Weighted clusters for the mixed-spin (1, 1/2) Heisenberg model on the line graph of the martini lattice, J = (1, 1, 1)

Spins 1 (A sites) and 1/2 (B sites) sit on the infinite line graph of the martini lattice (a site on each of its bonds, with two sites joined if those bonds meet). Its 2D cell has six sites (A1 to A3, B1 to B3), and A2(1,−1) is A2 shifted by (1,−1) cells. Each cell's twelve bonds form three symmetry classes:
class 1, J₁ = 1: A1–B1, A1–B2, A2–B1, A2–B3, A3–B2, A3–B3 (making hexagons)
class 2, J₂ = 1: B1–B2, B1–B3, B2–B3 (making triangles)
class 3, J₃ = 1: A1–A2(1,−1), A1–A3(0,−1), A2–A3(−1,0) (making triangles)
H = Σ J Sᵢ·Sⱼ counts each bond once, with ħ = 1. Bound the ground-state energy per site, e.

Bounds are rounded outwards (lower ones down, upper ones up). Unless stated otherwise, gaps and percentages come from the printed numbers.

Let c₁, c₂, c₃ be the means of ⟨S·S⟩ over each class. Then e = c₁ + 0.5 c₂ + 0.5 c₃. Adding angular momenta shows 2c₁ ≥ −3/2 on a two-arm star (B1, A1, A2), 2c₁ + 2c₂ ≥ −2 on a four-arm star (B1, B2, B3, A1, A2) and 3c₃ ≥ −3 on a triangle (A1, A3(0,−1), A2(1,−1)). Multiplying by 0.25, 0.25 and 1/6 and summing gives e ≥ −1.3750.

Any state bounds e from above. These repeat a unit along the given cell vectors, perhaps with commuting or disjoint gates on top, so that interval arithmetic can evaluate them on the infinite lattice.
optimized unit | repeated by | e ≤
18 unentangled spins | (1,1) (1,−2) | −0.625 + 10⁻⁶
18 spins with 36 commuting gates exp(−iθSᶻSᶻ), one a bond, in local axes | (1,1) (1,−2) | −0.8485
two 12-site clusters | (2,−2) (1,1) | −0.8212
two 12-site clusters joined by two 4-site and four 3-site gates | (2,0) (0,2) | −0.8865

For Anderson's cluster bound, spread one cell's total couplings, 6 for c₁, 3 for c₂ and 3 for c₃, over the matching terms in a cluster, to make an operator W. Averaged over its symmetry copies, ⟨W⟩ = 6e in the ground state, so e ≥ λ/6 for its lowest eigenvalue λ. The weights can be tuned, and other terms added with weights that cancel over equivalent places, since neither changes that average. These are six of 50 clusters tried with tuned weights, each the best trade-off of bound and simplicity in its size range, except VI, picked as a weaker contrast:
I, A1 with its four neighbours: A1, A3(0,−1), A2(1,−1), B1, B2
II, a class-1 bond with four of its five neighbours: A1, B1, B2, A3(0,−1), A2(1,−1), A2
III, a class-1 bond with its five neighbours and one further site: A1, B1, B2, B3, A3(0,−1), A2(1,−1), A2, B3(0,−1)
IV, a class-1 bond with its five neighbours and three further sites: A1, B1, B2, B3, A3(0,−1), A2(1,−1), A2, A3, B3(0,−1), B2(0,−1)
V, A1 with its four neighbours and seven further sites: A1, B1, B2, B3, A3(0,−1), A2(1,−1), B3(0,−1), B3(1,−1), B2(0,−1), B1(1,−1), A2, A3
VI, a class-3 triangle with its six neighbours and three further sites: A1, A3(0,−1), A2(1,−1), B1, B2, B2(0,−1), B3(0,−1), B1(1,−1), B3(1,−1), B3, B1(0,−1), B2(1,−1)

The table has certified lower bounds on e, with the number of free weights in brackets. The gap is from a row's best bound to the best trial state's energy, relative to that energy's magnitude, 0.8865.
cluster | sites | bonds by class | equal weights | tuned weights | added pair terms | added four-site terms | gap | seconds
I | 5 | 2+1+3 | −1.2084 | −1.0738 (1) | −1.0662 (2) | none free | 20% | <0.1
II | 6 | 3+1+3 | −1.1095 | −1.0327 (4) | −1.0126 (8) | −1.0115 (14) | 14% | 0.2
III | 8 | 5+3+3 | −1.1750 | −1.0246 (8) | −1.0088 (16) | −1.0053 (48) | 13% | 0.7
IV | 10 | 8+4+3 | −1.0215 | −0.9887 (12) | −0.9777 (32) | not run | 10% | 3
V | 12 | 10+5+3 | −0.9983 | −0.9765 (7) | −0.9691 (19) | not run | 9.3% | 24
VI | 12 | 6+9+3 | −1.2010 | −1.0280 (1) | none free | not run | 16% | 3
On V, tuned weights close 19% of the gap from −0.9983 and added pair terms 6.6%. The 10 sites of IV beat the 12 of VI by 0.0503.

Number the sites of V from 1 to 12. Each row's terms share its weight evenly.
for | terms | equal weight | mean in a ground state of that W | tuned weight
c₁ | 1–2, 1–3 | 1.2 | −0.498 | 2.85
c₁ | 2–11, 3–12 | 1.2 | −0.835 | 1.26
c₁ | 4–11, 4–12 | 1.2 | −0.690 | 0.25
c₁ | 5–7, 6–8 | 1.2 | −0.805 | 0.82
c₁ | 5–9, 6–10 | 1.2 | −0.805 | 0.82
c₂ | 2–3 | 0.6 | 0.062 | 1.37
c₂ | 2–4, 3–4 | 1.2 | 0.146 | 0.82
c₂ | 7–9, 8–10 | 1.2 | 0.250 | 0.81
c₃ | 1–5, 1–6 | 2 | −0.839 | 2.08
c₃ | 5–6 | 1 | −0.464 | 0.92
Equal weights let c₁ be −0.835 on 2–11 but −0.498 on the equivalent 1–2. Tuning gives these two terms the weights 0.63 and 1.4, and both means become −0.680 in a mixture of the tuned W's lowest states. For total Sᶻ = 1/2, 3/2, 5/2, 7/2, 9/2, W's lowest levels are −5.8607, −5.8607, −5.8607, −5.6403, −4.6752, and no other sector goes below the least of them. With these rounded weights, interval Cholesky factorization proves W ≥ −5.8608, so e ≥ −0.9768. The table's −0.9765 comes from a separate certificate, with the weights tuned to seven decimals.

That optimum still tells apart operators that the lattice makes equivalent. Added terms equalize the sets (a), (b) and (c) in turn, each the best of up to four tried, using four of the twelve further free weights.
set | added terms | mean just before its turn | weight
(a) | (S·S)² on 1–5, 1–6 | 1.568 | 0.11
(a) | (S·S)² on 5–6 | 1.477 | −0.11
(b) | S·S on 2–8, 3–7 | −0.091 | −0.06
(b) | S·S on 2–9, 3–10 | −0.091 | 0.24
(b) | S·S on 7–10, 8–9 | −0.146 | −0.18
(c) | S·S on 2–10, 3–9 | −0.087 | 0.13
(c) | S·S on 7–8 | −0.196 | −0.13
The ten earlier weights are now 2.91, 1.28, 0.26, 0.83, 0.72, 1.41, 0.84, 0.75, 2.11, 0.89. With this rounding, W ≥ −5.8434, so e ≥ −0.9739, a gain of 0.0029. With unrounded weights, the three steps bring 36%, 20% and 44% of the gain. The table's −0.9691 comes from a separate certificate, with all 19 free weights tuned to seven decimals.

The best lower bound is the table's entry for V with added pair terms, whose certificate isn't printed. So −0.9691 ≤ e ≤ −0.8865, which is 0.2615 to 0.3441 below the unentangled state's −0.625. Diagonalizing 12 sites with periods (1,0) (1,−2) gives an uncertified −0.9304.
uncertified mean | optimum of cluster V | best trial state | difference × coefficient in e
c₁ | −0.6691 | −0.6173 | 0.0518
c₂ | 0.1122 | 0.1267 | 0.0073
c₃ | −0.7122 | −0.6653 | 0.0235
The last column adds up to 0.0826, which is cluster V's gap.

Retuning cluster IV, without added terms, at other values of J₃ gives these bounds, beside its uncertified means:
J₃ | e ≥ | c₁ | c₂ | c₃
0.25 | −0.7248 | −0.71 | 0.14 | −0.66
0.5 | −0.8095 | −0.70 | 0.14 | −0.69
0.75 | −0.8978 | −0.70 | 0.13 | −0.72
1.25 | −1.0817 | −0.67 | 0.13 | −0.75
1.5 | −1.1766 | −0.66 | 0.12 | −0.77
2 | −1.3727 | −0.60 | 0.06 | −0.80
Used as a trial state at another J₃, the original ground state has energy e + (0.5 c₃)(J₃ − 1), which can't be below that row's bound. Since e ≤ −0.8865, J₃ = 2 gives c₃ ≥ (−1.3727 + 0.8865)/0.5 ≥ −0.973 and J₃ = 0.25 gives c₃ ≤ (−0.7248 + 0.8865)/(−0.375) ≤ −0.431.